LiH³⁺ at a bond length of 0.3 in a magnetic field of 15, m = −1: a lower bound from the local energy, built term by term

An electron moves around two fixed nuclei on the z axis: A, of charge 3, at z = −0.15, and B, of charge 1, at z = 0.15. Its distances are a from A, b from B and ρ from the axis. A magnetic field of strength 15 is parallel to z. In the symmetric gauge, and with spin left out, it adds 15²/8 times the squared distance from the axis, and 15/2 times the angular momentum about it. E is the lowest level with angular momentum −1 about the z axis. In atomic units, without the constant Coulomb energy between A and B,
  H = −∇²/2 + V, with V = −3/a − 1/b − 15/2 + 225ρ²/8.
A large variational calculation gives E ≈ 0.5787 (computed), and the continuum for this symmetry starts at 7.5. The task is to prove a lower bound without a basis set.

Use the prolate spheroidal coordinates λ = 10(a + b)/3 and μ = 10(a − b)/3, and let p = λ² − μ², so that λ ≥ 1, −1 ≤ μ ≤ 1 and V = 81(1 − μ²)(λ² − 1)/128 − 15/2 − 80λ/(3p) + 40μ/(3p). The lowest state is unique and has no nodes beyond those that its symmetry forces, so it is χ times a function of λ and μ, where χ = x − iy. As ∇²χ = 0, ∇²(χf) = χΔf, where Δf = ∇²f + 2∇χ·∇f/χ. Then
  |∇λ|² = 400(λ² − 1)/(9p), |∇μ|² = 400(1 − μ²)/(9p), ∇λ·∇μ = 0, Δλ = 1600λ/(9p), Δμ = −1600μ/(9p).

The local energy of φ = χ exp(−S) is
  W = Hφ/φ = V + ΔS/2 − |∇S|²/2.
For any state ψ of this form, integration by parts gives ⟨ψ|H − W|ψ⟩ = ∫|∇ψ − ψ∇φ/φ|²/2 ≥ 0, so E ≥ inf W (Barta's inequality). Here S must be finite inside the region. It may have cusps, but no kink across a surface, which would add a delta function to W. W is concave in the coefficients of S, so optimizing them is a convex problem with one constraint for each configuration, and only a few constraints are active. Adding a multiple of f to S changes W at the rate Δf/2 − ∇S·∇f. It can raise the best bound by at most its coefficient times the sum of these rates, weighted by the active constraints' Lagrange multipliers. Limits are for ε → 0⁺. Where W diverges, the constraint is that its leading coefficient is not negative, and the rates are those of that coefficient. The rates use the printed coefficients. Multipliers and optimized values are only computed. The multipliers add up to 1, apart from those where W diverges, and negligible ones are left out. “Proved” means that W ≥ the bound, with its denominators cleared, was verified rigorously for all configurations by Bernstein subdivision. Proved bounds are rounded down, and the gaps and their percentages come from the bounds and E as printed.

Start with S = αλ + βμ, for which
  W = −200α²(λ² − 1)/(9p) − 200β²(1 − μ²)/(9p) + 81(1 − μ²)(λ² − 1)/128 − 15/2 + 80(10α − 3)λ/(9p) + 40(3 − 20β)μ/(9p).
With β = 0.15 and α = 0.3, E ≥ −9.5 is proved, which leaves a gap of 10 to the computed E.
At the optimum, the active constraints are:
  (1) λ = 6, μ = −1 (on the axis, 0.75 from A): W = −200α²/9 + 320α/21 + 160β/63 − 523/42, multiplier 0.44
  (2) λ = 6, μ = 1 (on the axis, 0.75 from B): W = −200α²/9 + 320α/21 − 160β/63 − 491/42, multiplier 0.44
  (3) λ = 1/ε + 1, μ = 1 (far away, on the axis, on the side of B): W → −200α²/9 − 7.5, multiplier 0.12
Constraint (1) lies on μ = −1, where
  W = −200α²/9 − 15/2 + 40(20β − 3)/(9(λ² − 1)) + 80(10α − 3)λ/(9(λ² − 1)).

Each new term comes from a scan of simple ones, with constants sized from the variational wave function. Every candidate in turn is added, with all the coefficients roughly optimized, and one is picked by how much of the gap it closes, with a penalty for a long Δf. The other candidates shown are sampled afterwards, favouring those that gain, but leaving out any that beat it or nearly tie. Pairs of the candidates shown are tried too, though some may be skipped. A pair is kept only if it looks clearly better than those tried that include the term picked and have no tiny coefficient. The search also tries dropping a term that it added earlier, or changing any constant in it. These tries are reported only when they are adopted.

Round 1. About 80 candidates are tried for a term γf, including these:
  f = (1 − μ²)(λ² − 1)/λ², Δf = 800(3/λ⁴ + 2/λ² − 3μ²/λ⁴ − 1 − 6μ²/λ² + 5μ²)/(9p).
  f = λ(1 − μ²)(λ² − 1)/(1 + λ), Δf = −800(1 + λ − 4λ² − μ² + 3λμ²)/(9(λ² − μ²)).
  f = (1 − μ²)(λ² − 1), Δf = 3200/9.
  f = μ⁶, Δf = 800(5μ⁴ − 9μ⁶)/(3p).
With all the coefficients optimized again:
  f | rates at (1), (2), (3) | weighted sum | best γ | bound
  (1 − μ²)(λ² − 1)/λ² | 4.9, 4.9, 0 | 4.3 | no gain (meaning under about 1% of what is left to gain)
  λ(1 − μ²)(λ² − 1)/(1 + λ) | 150, 150, 180 | 150 | 0.069 | 0.0
  (1 − μ²)(λ² − 1) | 180, 180, 180 | 180 | 0.054 | −0.5
  μ⁶ | −15, −15, 0 | −13 | no gain
Keep λ(1 − μ²)(λ² − 1)/(1 + λ), so that S = αλ + βμ + γλ(1 − μ²)(λ² − 1)/(1 + λ).
With γ = 0.069, β = 0.15 and α = 0.33, E ≥ 0.03 is proved, which leaves a gap of 0.55.
At the optimum, the active constraints are:
  (1) λ = 3.66, μ = −0.37 (0.49 from A): multiplier 0.9
  (2) λ = 2.1, μ = 1 (on the axis, 0.17 from B): multiplier 0.06
  (3) λ = 2.1, μ = −1 (on the axis, 0.17 from A): multiplier 0.04
Constraint (2) lies on μ = 1, where
  W = −200α²/9 − 15/2 + 1600γλ/(9(1 + λ)) + 40(3 − 20β)/(9(λ² − 1)) + 80(10α − 3)λ/(9(λ² − 1)).

Round 2. About 80 candidates are tried for a term δf, including these:
  f = μ⁴, Δf = 1600(3μ² − 7μ⁴)/(9p).
  f = ln(5 + λ²), Δf = (800(5λ² − 1)/(5 + λ²) + 1600(λ² − λ⁴)/(5 + λ²)²)/(9p).
  f = ln(1.2 − μ²), Δf = (800(5μ² − 1)/(1.2 − μ²) + 1600(μ⁴ − μ²)/(1.2 − μ²)²)/(9p).
  f = ln(50 + λ² − μ²), Δf = (1600(λ² − μ² − λ⁴ + μ⁴)/(50 + λ² − μ²)² − 800(2 − 5λ² − 5μ²)/(50 + λ² − μ²))/(9p).
  f = ln(λ), Δf = 400(1/λ² + 3)/(9p).
  f = 1/(10 + λ − μ), Δf = (800(λ² − μ²)/(10 + λ − μ)³ − 1600(λ + μ)/(10 + λ − μ)²)/(9p).
With all the coefficients optimized again:
  f | rates at (1), (2), (3) | weighted sum | best δ | bound
  μ⁴ | 2.3, −100, −100 | −7.9 | −0.0033 | 0.05
  ln(5 + λ²) | −2.9, 18, 18 | −0.81 | −0.19 | 0.15
  ln(1.2 − μ²) | −3.0, 260, 260 | 23 | 0.0018 | 0.06
  ln(50 + λ² − μ²) | −0.22, 4.8, 4.8 | 0.28 | 0.33 | 0.08
  ln(λ) | −2.9, 14, 14 | −1.2 | −0.016 | 0.05
  1/(10 + λ − μ) | 0.044, −0.50, −0.062 | 0.0071 | 3.7 | 0.04
Keep ln(5 + λ²), so that S = αλ + βμ + γλ(1 − μ²)(λ² − 1)/(1 + λ) + δ ln(5 + λ²).
With δ = −0.2, γ = 0.0663, β = 0.15 and α = 0.432, E ≥ 0.13 is proved, which leaves a gap of 0.45.
At the optimum, the active constraints are:
  (1) λ = 3.99, μ = −0.35 (0.55 from A): multiplier 0.73
  (2) λ = 2.3, μ = −0.9 (0.21 from A): multiplier 0.13
  (3) λ = 2.2, μ = 1 (on the axis, 0.18 from B): multiplier 0.1
  (4) λ = 2000, μ = 1 (on the axis, 300 from B): multiplier 0.04

Round 3. About 70 candidates are tried for a term ηf, including these:
  f = 1/λ², Δf = −800(3/λ⁴ + 1/λ²)/(9p).
  f = ln(20 + λ² − μ²), Δf = (1600(λ² − μ² − λ⁴ + μ⁴)/(20 + λ² − μ²)² − 800(2 − 5λ² − 5μ²)/(20 + λ² − μ²))/(9p).
  f = μ²(1 − μ²)(λ² − 1), Δf = −800(1 − λ² − 10μ² + 6λ²μ² + 13μ⁴ − 9λ²μ⁴)/(9p).
  f = ln(4 + μ), Δf = (400(μ² − 1)/(4 + μ)² − 1600μ/(4 + μ))/(9p).
  f = μ⁴/λ², Δf = 800(2μ²/λ² − μ⁴/λ⁴ − 5μ⁴/λ²)/(3p).
  f = 1/(10 + λ − μ).
With all the coefficients optimized again:
  f | rates at (1), (2), (3), (4) | weighted sum | best η | bound
  1/λ² | 0.80, −0.22, −1.0, 0.0000000048 | 0.46 | 0.020 | 0.16
  ln(20 + λ² − μ²) | −2.1, 7.6, 9.6, −0.019 | 0.41 | 0.25 | 0.25
  μ²(1 − μ²)(λ² − 1) | 4.3, 77, 180, 180 | 38 | 0.0023 | 0.18
  ln(4 + μ) | −0.029, 5.4, −4.6, −0.0000044 | 0.22 | 0.47 | 0.19
  μ⁴/λ² | 0.12, −7.7, −20, 0.0000000048 | −2.9 | −0.046 | 0.21
  1/(10 + λ − μ) | 0.063, −0.051, −0.44, 0.0000047 | −0.0046 | −13 | 0.19
Keep ln(20 + λ² − μ²), so that S = αλ + βμ + γλ(1 − μ²)(λ² − 1)/(1 + λ) + δ ln(5 + λ²) + η ln(20 + λ² − μ²).
With η = 0.25, δ = −0.25, γ = 0.0643, β = 0.158 and α = 0.402, E ≥ 0.24 is proved, which leaves a gap of 0.34.
At the optimum, the active constraints are:
  (1) λ = 4.06, μ = −0.42 (0.55 from A): multiplier 0.73
  (2) λ = 1.96, μ = −0.52 (0.22 from A): multiplier 0.12
  (3) λ = 20, μ = 1 (on the axis, 2.9 from B): multiplier 0.06
  (4) λ = 2.1, μ = 1 (on the axis, 0.17 from B): multiplier 0.06
  (5) λ = 1.51, μ = −0.05 (0.22 from A): multiplier 0.03

Round 4. About 70 candidates are tried for a term ζf, including these:
  f = λ(1 − μ²)(λ² − 1)/(10 + λ), Δf = (−3200(λ − 2λ³ + λ³μ²)/(10 + λ) − 800(1 − 6λ² − μ² + 5λ⁴ + 6λ²μ² − 5λ⁴μ²)/(10 + λ)² + 800(λ − 2λ³ − λμ² + λ⁵ + 2λ³μ² − λ⁵μ²)/(10 + λ)³)/(9p).
  f = μ⁵, Δf = 8000(μ³ − 2μ⁵)/(9p).
  f = μ⁴.
  f = ln(1.2 − μ²).
  f = μ²(1 − μ²)(λ² − 1)/λ, Δf = −800(1/λ − μ²/λ³ − λ − 12μ²/λ + μ⁴/λ³ + 9λμ² + 15μ⁴/λ − 12λμ⁴)/(9p).
With all the coefficients optimized again:
  f | rates at (1), (2), (3), (4), (5) | weighted sum | best ζ | bound
  λ(1 − μ²)(λ² − 1)/(10 + λ) | −9.6, 31, 120, 31, 29 | 6.6 | 0.020 | 0.31
  μ⁵ | −1.6, −9.0, −1.1, −130, −0.024 | −10 | −0.0028 | 0.27
  μ⁴ | 2.3, 9.0, −0.89, −100, 0.29 | −3.3 | −0.0019 | 0.26
  ln(1.2 − μ²) | −2.6, −4.0, 2.2, 260, −16 | 13 | 0.0016 | 0.26
  μ²(1 − μ²)(λ² − 1)/λ | −2.9, −8.2, 8.9, 85, 17 | 3.0 | no gain
Keep λ(1 − μ²)(λ² − 1)/(10 + λ), so that S = αλ + βμ + γλ(1 − μ²)(λ² − 1)/(1 + λ) + δ ln(5 + λ²) + η ln(20 + λ² − μ²) + ζλ(1 − μ²)(λ² − 1)/(10 + λ).
With ζ = 0.02, η = 0.29, δ = −0.24, γ = 0.0548, β = 0.154 and α = 0.402, E ≥ 0.3 is proved, which leaves a gap of 0.28.
At the optimum, the active constraints are:
  (1) λ = 4.5, μ = −0.46 (0.61 from A): multiplier 0.62
  (2) λ = 2.25, μ = −0.7 (0.23 from A): multiplier 0.15
  (3) λ = 2.5, μ = 1 (on the axis, 0.23 from B): multiplier 0.1
  (4) λ = 6, μ = 1 (on the axis, 0.75 from B): multiplier 0.09
  (5) λ = 1.5, μ = −0.1 (0.21 from A): multiplier 0.04

Round 5. Try other constants in the term λ(1 − μ²)(λ² − 1)/(1 + λ), written as λ(1 − μ²)(λ² − 1)/(k + λ):
  k = 0.2: 0.361
  k = 0.5: 0.348
  k = 3: 0.073
Keep k = 0.2, so that S = αλ + βμ + γλ(1 − μ²)(λ² − 1)/(0.2 + λ) + δ ln(5 + λ²) + η ln(20 + λ² − μ²) + ζλ(1 − μ²)(λ² − 1)/(10 + λ).
With ζ = 0.045, η = 0.24, δ = −0.26, γ = 0.0393, β = 0.17 and α = 0.421, E ≥ 0.35 is proved, which leaves a gap of 0.23.
At the optimum, the active constraints are:
  (1) λ = 4.51, μ = −0.44 (0.61 from A): multiplier 0.53
  (2) λ = 2.29, μ = −0.37 (0.29 from A): multiplier 0.31
  (3) λ = 5.5, μ = 1 (on the axis, 0.68 from B): multiplier 0.1
  (4) λ = 2.5, μ = 1 (on the axis, 0.23 from B): multiplier 0.06
  (5) λ = 1/ε + 1, μ = 0 (far away, in the midplane): ε²W → −800γ²/9 − 1600γζ/9 − 800ζ²/9 + 81/128, multiplier 0.13

Round 6. About 70 candidates are tried for a term κf, including these:
  f = ln(10 + λ − μ), Δf = (1600(λ + μ)/(10 + λ − μ) + 400(μ² − λ²)/(10 + λ − μ)²)/(9p).
  f = λμ, Δf = 0.
  f = 1/λ, Δf = −800(1/λ³ + 1/λ)/(9p).
  f = 1/(10 + λ − μ).
  f = λμ³, Δf = 800λ(3μ − 7μ³)/(9p).
  f = λμ⁴, Δf = 1600λ(μ² − 2μ⁴)/(3p).
With all the coefficients optimized again:
  f | rates at (1), (2), (3), (4), (5) | weighted sum | best κ | bound
  ln(10 + λ − μ) | −1.05, 1.11, 0.0506, 3.62, 0 | 0.0099 | no gain
  λμ | 6.5, 1.9, −17, −16, 0 | 1.4 | no gain
  1/λ | 1.2, −0.72, 0.29, −1.4, 0 | 0.36 | 0.037 | 0.372
  1/(10 + λ − μ) | 0.0767, −0.0770, 0.00380, −0.300, 0 | −0.00084 | no gain
  λμ³ | −9.2, −16, −51, −100, 0 | −21 | −0.0019 | 0.386
  λμ⁴ | 8.7, 13, −68, −140, 0 | −6.6 | −0.00077 | 0.365
Keep λμ³, so that S = αλ + βμ + γλ(1 − μ²)(λ² − 1)/(0.2 + λ) + δ ln(5 + λ²) + η ln(20 + λ² − μ²) + ζλ(1 − μ²)(λ² − 1)/(10 + λ) + κλμ³.
With κ = −0.002, ζ = 0.045, η = 0.2, δ = −0.26, γ = 0.03937, β = 0.17 and α = 0.429, E ≥ 0.382 is proved, which leaves a gap of 0.20.
At the optimum, the active constraints are:
  (1) λ = 4.7, μ = −0.4 (0.65 from A): multiplier 0.41
  (2) λ = 2.89, μ = −0.56 (0.35 from A): multiplier 0.35
  (3) λ = 1.98, μ = 0.46 (0.23 from B): multiplier 0.14
  (4) λ = 6, μ = −1 (on the axis, 0.75 from A): multiplier 0.1
  (5) λ = 1/ε + 1, μ = 0 (far away, in the midplane): ε²W → −800γ²/9 − 1600γζ/9 − 800ζ²/9 + 81/128, multiplier 0.14

Round 7. About 70 candidates are tried for a term νf, including these:
  f = λμ.
  f = μ/(3 + λ), Δf = (−1600μ/(3 + λ) − 1600λμ/(3 + λ)² + 800μ(λ² − 1)/(3 + λ)³)/(9p).
  f = ln(λ).
  f = ln(0.3 + μ²), Δf = (800(1 − 5μ²)/(0.3 + μ²) + 1600(μ⁴ − μ²)/(0.3 + μ²)²)/(9p).
  f = ln(5 + λ − μ), Δf = (1600(λ + μ)/(5 + λ − μ) + 400(μ² − λ²)/(5 + λ − μ)²)/(9p).
One more from the sample is left out, because its weighted sum of rates is unreliable.
With all the coefficients optimized again:
  f | rates at (1), (2), (3), (4), (5) | weighted sum | best ν | bound
  λμ | 5.9, 6.7, −8.7, 18, 0 | 5.3 | 0.015 | 0.430
  μ/(3 + λ) | −0.17, 0.73, −2.7, 0.19, 0 | −0.17 | −0.50 | 0.438
  ln(λ) | −4.54, 0.720, 10.8, −1.03, 0 | −0.20 | −0.044 | 0.392
  ln(0.3 + μ²) | 1.4, −7.6, −17, −3.9, 0 | −4.9 | −0.00098 | 0.389
  ln(5 + λ − μ) | −1.9, 0.29, 5.9, −0.57, 0 | 0.092 | 0.24 | 0.394
Keep μ/(3 + λ), so that S = αλ + βμ + γλ(1 − μ²)(λ² − 1)/(0.2 + λ) + δ ln(5 + λ²) + η ln(20 + λ² − μ²) + ζλ(1 − μ²)(λ² − 1)/(10 + λ) + κλμ³ + νμ/(3 + λ).
With ν = −0.5, κ = −0.005, ζ = 0.044, η = 0.2, δ = −0.2, γ = 0.0401, β = 0.277 and α = 0.402, E ≥ 0.431 is proved, which leaves a gap of 0.15.

In all, S = 0.402λ + 0.277μ + 0.0401λ(1 − μ²)(λ² − 1)/(0.2 + λ) − 0.2 ln(5 + λ²) + 0.2 ln(20 + λ² − μ²) + 0.044λ(1 − μ²)(λ² − 1)/(10 + λ) − 0.005λμ³ − 0.5μ/(3 + λ)
gives E ≥ 0.431. The gap is 1.5% of the first one, and 2.1% of the binding energy. Optimized, all the terms give 0.438, and leaving out one that was added earlier would give:
  without λ(1 − μ²)(λ² − 1)/(0.2 + λ): −3.7
  without ln(5 + λ²): 0.28
  without ln(20 + λ² − μ²): 0.401
  without λ(1 − μ²)(λ² − 1)/(10 + λ): 0.03
  without λμ³: 0.36